Ground-state phase diagram of the hard-core lattice gas on the centred rectangular lattice

The infinite centred rectangular lattice consists of the integer points (x, y) with x + y even, with metric R² = x² + 2y². Each site has an occupation n = 0 or 1, and H = Σ V nᵢnⱼ − Σ μ nᵢ, counting each pair once, with couplings labelled by symmetry class. No two particles may form a pair of class 1, 2 or 3.

class | R² | example | pairs per site
1 | 3 | (0,0) to (1,1) | 2
2 | 4 | (0,0) to (2,0) | 1
3 | 8 | (0,0) to (0,2) | 1
4 | 11 | (0,0) to (3,1) | 2
5 | 12 | (0,0) to (2,2) | 2
6 | 16 | (0,0) to (4,0) | 1

Bound the ground-state energy per site, E₀, for all real V₄, V₅, V₆ and μ.

With spatial averages θ = ⟨n⟩ and P = ⟨nᵢnⱼ⟩, the energy per site is E = −μθ + 2V₄P₄ + 2V₅P₅ + V₆P₆. An inequality that holds in every state of a small cluster can be averaged over all the cluster's symmetry images. That makes it a linear constraint on these moments in any configuration, periodic or not. Below, a, b, c, … are the values on a cluster's sites, in order, and brackets give the classes of their pairs.

On the triangle a (−2,0), b (2,0), c (0,2) [ac, bc in class 5; ab in 6], the integer N = a+b−c has ⟨N⟩ = θ and ⟨N²⟩ = 3θ − 4P₅ + 2P₆, so N(N−1) ≥ 0 gives L₁ = θ − 2P₅ + P₆ ≥ 0.
On the 4-site cluster a (1,−1), b (0,0), c (4,0), d (1,1) [ab, ad, bd excluded; ac, cd in 4; bc in 6], N = a+b−c+d has ⟨N⟩ = 2θ and ⟨N²⟩ = 4θ − 4P₄ − 2P₆, so N(N−1) ≥ 0 gives L₂ = θ − 2P₄ − P₆ ≥ 0.
On a (0,0), b (2,0), c (−1,1), d (1,1), e (3,1), f (0,2), g (2,2) [ab, ac, ad, af, bd, be, bg, cd, cf, de, df, dg, eg, fg excluded; ae, bc, cg, ef in 4; ag, bf in 5; ce in 6], N = a+b+c+d+e+f+g has ⟨N⟩ = 7θ and ⟨N²⟩ = 7θ + 8P₄ + 4P₅ + 2P₆, so (N−1)(N−2) ≥ 0 gives L₃ = 1 − 7θ + 4P₄ + 2P₅ + P₆ ≥ 0.

These, with the obvious P₄ ≥ 0, P₅ ≥ 0 and P₆ ≥ 0, enclose a polytope with 7 vertices. As E is linear, its least value at a vertex bounds E₀ from below.

vertex | k with Lₖ = 0 | θ | P₄ | P₅ | P₆ | E
I | 1, 2 | 0 | 0 | 0 | 0 | 0
II | 1, 2, 3 | 1/4 | 1/8 | 1/8 | 0 | (V₄ + V₅ − μ)/4
III | 1, 2, 3 | 1/4 | 0 | 1/4 | 1/4 | (2V₅ + V₆ − μ)/4
IV | 2, 3 | 1/5 | 1/10 | 0 | 0 | (V₄ − μ)/5
V | 1, 3 | 1/6 | 0 | 1/12 | 0 | (V₅ − μ)/6
VI | 2, 3 | 1/6 | 0 | 0 | 1/6 | (V₆ − μ)/6
VII | 3 | 1/7 | 0 | 0 | 0 | −μ/7

Periodic structures realize these:
I: the empty lattice.
II: particles only where 3x − y ≡ 0 mod 8 (4-site cell).
III: particles only at (0,0), with periods (2,2), (2,−2) (4-site cell).
IV: particles only where 2x + y ≡ 0 mod 5 (5-site cell).
V: particles only where 5x − y ≡ 0 mod 12 (6-site cell).
VI: particles only where 3x − y ≡ 0 mod 12 (6-site cell).
VII: particles only where x + 2y ≡ 0 mod 7 (7-site cell).

As all 7 are realized, the bound is always exact. A realized vertex is a ground state wherever no adjacent vertex (in brackets) is lower, for example:
V: μ ≥ V₅ (I), 3V₄ + V₅ ≥ μ (II), 4V₅ + 3V₆ ≥ μ (III), μ ≥ 7V₅ (VII).
VI: μ ≥ V₆ (I), 6V₅ + V₆ ≥ μ (III), 6V₄ ≥ 5V₆ + μ (IV), μ ≥ 7V₆ (VII).
VII: μ ≥ 0 (I), 7V₄ ≥ 2μ (IV), 7V₅ ≥ μ (V), 7V₆ ≥ μ (VI).

The last table starts from the box in which each moment has its own range, and admits the Lₖ by cluster size. It counts the region's vertices and those that a structure realizes. The searches whose results were kept took 0.02 s, with candidate clusters and inequalities already listed.

inequalities | vertices | realized | relative volume
none | 16 | 1 | 17000
up to 3 sites | 14 | 1 | 8490
up to 4 sites | 7 | 1 | 707
up to 7 sites | 7 | 7 | 1.00